The best shape of cluster for the t–J model on the breathing kagome lattice at n = 2/3

Spin-½ electrons move on an infinite two-dimensional lattice with sites A, B and C in each cell, and the operators c are projected so that no site is doubly occupied. Each cell's bonds, with the far end's cell offset in brackets, are of two types:
  α (up triangles): A–B, A–C, B–C, with t = 1, J = 0.3
  β (down triangles): B–A(1,0), C–A(0,1), B–C(1,−1), with t = 0.8, J = 0.19
Each site has four bonds.

  H = Σ_bonds [−t T_ij + J(S_i·S_j − (1/4) n_i n_j)],

with T_ij = Σ_σ (c†_iσ c_jσ + h.c.), n_i = n_i↑ + n_i↓ and S_i the spin at i. There are n = 2/3 electrons per site, or 2 per cell, and e is the ground-state energy per site.

Which of these clusters of six sites gives the highest lower bound on e? Sites are named by position, so B10 is site B of cell (1,0).
  (a) B01 C01 A02 B02 C10 C11
  (b) A00 B00 A01 B01 A10 C10
  (c) B01 C01 A02 B02 C10 A11
  (d) B01 C01 A02 C10 A11 C11
  (e) A00 B00 C00 A01 B01 C10
  (f) B01 B02 C10 A11 C11 A12
  (g) A01 B01 C01 A02 C10 A11
  (h) A01 B01 C01 A10 C10 A11
  (i) A00 B00 C00 A01 B01 C01

Bounds are rounded outwards (lower ones down, upper ones up). Gaps come from the printed numbers.

Averaging a ground state over the lattice's symmetries keeps its energy and gives equivalent terms equal means. All sites are equivalent. So if a cluster operator h has the same total coefficient, for each type of term, as one cell of H − μ Σ n_i, then 3e − 2μ = ⟨h⟩, which is at least the lowest level λ of h over all sectors of particle number and Sᶻ. Each bound has its own best μ, and a cluster's means refer to a mixture of the lowest states of h with the right density. A cell has three α bonds and three β bonds, so with the sites numbered as listed, equal weights are:
cluster | bonds | shape | weight of a bond (α, β) | of a site
(a) | α 12 34, β 15 23 46 | path | 3/2, 1 | 1/2
(b) | α 12 34 56, β 25 46 | path | 1, 3/2 | 1/2
(c) | α 12 34, β 15 16 23 56 | triangle, three dangling sites | 3/2, 3/4 | 1/2
(d) | α 12 56, β 14 15 23 45 | triangle, three dangling sites | 3/2, 3/4 | 1/2
(e) | α 12 13 23 45, β 34 56 | triangle, three dangling sites | 3/4, 3/2 | 1/2
(f) | α 45, β 13 14 25 26 34 56 | two triangles | 3, 1/2 | 1/2
(g) | α 12 13 23, β 25 26 34 56 | two triangles, one dangling site | 1, 3/4 | 1/2
(h) | α 12 13 23 45, β 25 26 56 | two triangles, one dangling site | 3/4, 1 | 1/2
(i) | α 12 13 23 45 46 56, β 34 | two triangles | 1/2, 3 | 1/2

Upper bounds come from trial states. Uncorrelated sites, filled at random, have energy −49/900. A Fermi sea with one fixed spin direction on each site in a tripled cell (a net spin of 0.22 per site, densities that differ by up to 0.44 on equivalent sites) gives e ≤ −0.6039. Separate strips holding 8/9 of the bonds, in matrix-product states of bond dimension 120, give e ≤ −0.8747. A gap is the distance from a lower bound to −0.8747, relative to the energy −49/900 + 0.8747 ≈ 0.8203 gained over the uncorrelated sites.

Each bound is at its best μ. N lists the particle numbers in one optimal mixture, with uncertified probabilities.
cluster | equal weights | optimized weights | gap | N | seconds
(a) | −1.2718 | −1.1763 | 37% | 4 | 0.2
(b) | −1.2340 | −1.1764 | 37% | 4 | 0.1
(c) | −1.2285 | −1.1298 | 31% | 4 (0.999), others (0.001) | 0.4
(d) | −1.2246 | −1.1041 | 28% | 3 (0.007), 4 (0.986), 5 (0.007) | 0.5
(e) | −1.2076 | −1.1127 | 29% | 4 (0.998), others (0.002) | 0.4
(f) | −1.2805 | −1.1175 | 30% | 3 (0.117), 4 (0.767), 5 (0.116) | 0.2
(g) | −1.1101 | −0.9985 | 15% | 3 (0.057), 4 (0.887), 5 (0.056) | 0.5
(h) | −1.1123 | −0.9987 | 15% | 3 (0.047), 4 (0.906), 5 (0.047) | 0.5
(i) | −1.2170 | −1.0947 | 27% | 3 (0.13), 4 (0.74), 5 (0.13) | 0.2

Cluster (g) is best either way. Reweighting helps (f) most, by 0.1630.

The weights of (b), at μ = 1.01, round to
  h = −1.1(T_12 + T_34)/2 − 1.9 T_56 − 2.4(T_25 + T_46)/2 + 0.32(S_1·S_2 + S_3·S_4)/2 + 0.58 S_5·S_6 + 0.57(S_2·S_5 + S_4·S_6)/2 − 0.165(n_1 n_2 + n_3 n_4)/2 − 0.06 n_5 n_6 − 0.1425(n_2 n_5 + n_4 n_6)/2 + 0.08(n_1 + n_3)/2 − 0.92(n_2 + n_4)/2 − 2.19(n_5 + n_6)/2.
With 0, 1, 2, … electrons the lowest levels are about 0.00, −3.48, −4.98, −5.537, −5.549, −5.21, −4.13. The proved minimum gives e ≥ [−5.5491 + 1.01 × 2]/3 ≥ −1.1764.

For (g), at μ = 0.98, h is the sum over rows of the coefficient times the average of the operators.
operators | equal share | mean at equal shares (uncertified) | optimized coefficient, rounded
T_ij on α bonds, total −3:
  T_12 | 1/3 | 0.56 | −1.26
  T_13 | 1/3 | 0.67 | −0.45
  T_23 | 1/3 | 0.55 | −1.29
T_ij on β bonds, total −2.4:
  T_25, T_26 | 1/2 | 0.45 | −2.06
  T_34 | 1/4 | 0.43 | −0.18
  T_56 | 1/4 | 0.65 | −0.16
S_i·S_j on α bonds, total 0.9:
  S_1·S_2 | 1/3 | −0.17 | 0.61
  S_1·S_3 | 1/3 | −0.21 | −0.45
  S_2·S_3 | 1/3 | −0.14 | 0.74
n_i n_j on α bonds, total −0.225:
  n_1 n_2 | 1/3 | 0.32 | −0.05
  n_1 n_3 | 1/3 | 0.28 | −0.46
  n_2 n_3 | 1/3 | 0.30 | 0.285
S_i·S_j on β bonds, total 0.57:
  S_2·S_5, S_2·S_6 | 1/2 | −0.10 | 0.69
  S_3·S_4 | 1/4 | −0.14 | 0.1
  S_5·S_6 | 1/4 | −0.25 | −0.22
n_i n_j on β bonds, total −0.1425:
  n_2 n_5, n_2 n_6 | 1/2 | 0.35 | 0.21
  n_3 n_4 | 1/4 | 0.46 | −0.09
  n_5 n_6 | 1/4 | 0.33 | −0.2625
n_i, total −2.94:
  n_1 | 1/6 | 0.63 | −0.28
  n_2 | 1/6 | 0.61 | −1.77
  n_3 | 1/6 | 0.60 | −0.5
  n_4 | 1/6 | 0.84 | 0.05
  n_5, n_6 | 1/3 | 0.66 | −0.44
The levels are about 0.00, −3.61, −4.86, −4.957, −4.958, −4.950, −4.31. The proved minimum gives e ≥ [−4.9583 + 0.98 × 2]/3 ≥ −0.9995. A separate certificate, not shown, has less rounded coefficients, and its own minimum over all particle numbers gives −0.9985. Equal weights let ⟨n_4⟩ exceed ⟨n_3⟩ by 0.24, and the optimum brings both to about 0.67.

The gap 0.1238 of (g) splits among the terms of H by the difference of their uncertified means:
term | coefficient per site | mean in the bound | in the best trial state | part of the gap
T_ij on α bonds | −1 | 0.5307 | 0.5860 | −0.0553
T_ij on β bonds | −0.8 | 0.4397 | 0.2136 | 0.1809
S_i·S_j on α bonds | 0.3 | −0.1703 | −0.2194 | −0.0147
n_i n_j on α bonds | −0.075 | 0.3812 | 0.3662 | 0.0011
S_i·S_j on β bonds | 0.19 | −0.0917 | −0.0214 | 0.0134
n_i n_j on β bonds | −0.0475 | 0.3989 | 0.4332 | −0.0016

Two shapes can share H, each adding its own λ. Pairing (g) with (a), (b), (c), (d), (e), (f), (h) or (i) gains nothing at this precision.

Result: −0.9985 ≤ e ≤ −0.8747, a gap of 15%. The lower bound comes from the separate certificate for cluster (g). The best mean-field energy found, −0.6039, is too high by 0.2708 to 0.3946.

With J set to zero, the optimized bounds become (a) −1.0414, (b) −1.0414, (c) −1.0277, (d) −1.0072, (e) −1.0127, (f) −1.0205, (g) −0.9168, (h) −0.9169 and (i) −0.9982, so the lead is unchanged.